Ground state of 18 particles with the Yukawa repulsion exp(−r)/r on a ring torus

18 identical classical particles lie on the torus (ρ − 1.25)² + z² = 1 (ρ is the distance from the z axis). Each of the 153 pairs adds v = exp(−r)/r, with r the straight-line distance. Enclose the lowest energy E₀ over all configurations.

Bounds are rounded outwards (lower ones down, upper ones up). Gaps come from the printed bounds, and shares of the gap are rounded so that they add up.

The tangent in r² at r = 3.27 gives v ≥ 0.036437 − 0.0023207r² (rounded outwards). All points lie in a ball of squared radius 5.0625, so Σ_pairs r² ≤ 1640.25, and E₀ ≥ 1.76. A regular 18-gon at ρ = 2.25 has the distances 0.781, 1.539, 2.25, 2.893, 3.447, 3.897, 4.229, 4.432, 4.5. Unrounded, they give v = 0.586, 0.139, 0.0468, 0.0192, 0.00923, 0.00521, 0.00345, 0.00268, 0.00247, so E₀ ≤ 14.64.

The best of 600 numerical descents (point group D3h), with its particles grouped by place on the meridian, and with distances and energies from the unrounded positions:
particles | ρ | z | azimuths φ (°) | nearest r | Σv within
3 | 1.333 | 0.997 | 22 142 262 | 1.509 | 0.1290
3 | 1.904 | 0.756 | 82 202 322 | 1.512 | 0.0336
6 | 2.25 | 0 | 0 44 120 164 240 284 | 1.509 | 0.4317
3 | 1.904 | −0.756 | 82 202 322 | 1.512 | 0.0336
3 | 1.333 | −0.997 | 22 142 262 | 1.509 | 0.1290
Pairs between rows add 0.6708 (1 with 2), 1.0362 (1 with 3), 0.2359 (1 with 4), 0.2982 (1 with 5), 0.9288 (2 with 3), 0.4812 (2 with 4), 0.2359 (2 with 5), 0.9288 (3 with 4), 1.0362 (3 with 5), 0.6708 (4 with 5). The total, verified and rounded up, gives E₀ ≤ 7.280.

Let K(x, x′) = Σ_m K_m(s, s′) cos m(φ − φ′), s being the place on the meridian. If each K_m is a positive semidefinite form in a few functions of s, then Σ_ij K, with i = j included, is a sum of squares. Subtracting it and sharing the one-body terms among the pairs gives E₀ ≥ 153 min [v − 2K(x, x′) + W(x) + W(x′)] with W = −K(x, x)/17. With functions adapted to the trial configuration above, a semidefinite program picks K at sampled positions, and the minimum is then bounded rigorously on small cells that cover all positions. Its dual, the relaxed optimum, is a pair distribution that no configuration need have. The table gives its (uncertified) particle count and mean z in zones cut midway between the rows above. Gaps are relative to 18a|v′(a)| = 6.61, with a = 1.51 the median nearest distance.
functions for m = 0, 1, … | relaxed optimum | lower bound | gap | seconds
4 2 1 1 | 1.3 at 0.96, 6.76 at 0.72, 2.34 at −0.05, 6.33 at −0.77, 1.27 at −0.93 | 5.30 | 30% | 6.8
6 3 2 2 1 | 4.22 at 0.96, 1.04 at 0.65, 7.16 at 0.03, 1.03 at −0.63, 4.55 at −0.96 | 6.350 | 14% | 7.4
8 5 4 3 3 2 1 | 3.6 at 0.97, 1.65 at 0.82, 7.43 at 0.01, 1.77 at −0.85, 3.55 at −0.97 | 7.180 | 1.5% | 8.4
10 9 7 6 5 4 3 2 1 1 | 4.46 at 0.98, 0.32 at 0.66, 8.41 at ≈0, 0.39 at −0.68, 4.42 at −0.98 | 7.263 | 0.26% | 12
13 12 11 9 8 7 6 5 4 3 3 2 1 1 | 4.42 at 0.98, 0.35 at 0.55, 8.47 at ≈0, 0.33 at −0.55, 4.43 at −0.98 | 7.267 | 0.20% | 27

A harmonic costs nothing on a thin ring where its own sum vanishes. On the trial's largest row, the unrounded angles give Σ_ij cos m(φ − φ′) = 0, 0, 5.74, 0, 0, 16.69, 0, 0, 32.04, 0, 0, 0.19, 0 for m = 1 to 13. Of the best kernel's gap of 0.013 (with shares from unrounded values), 7% is the trial's Σ_ij K, led by m = 3 (4%). Passing from sampled positions to whole cells loses 61%, and the rest is pairs above the minimum.

In all, 7.267 ≤ E₀ ≤ 7.280, a gap of 0.20% against the tangent's 84%.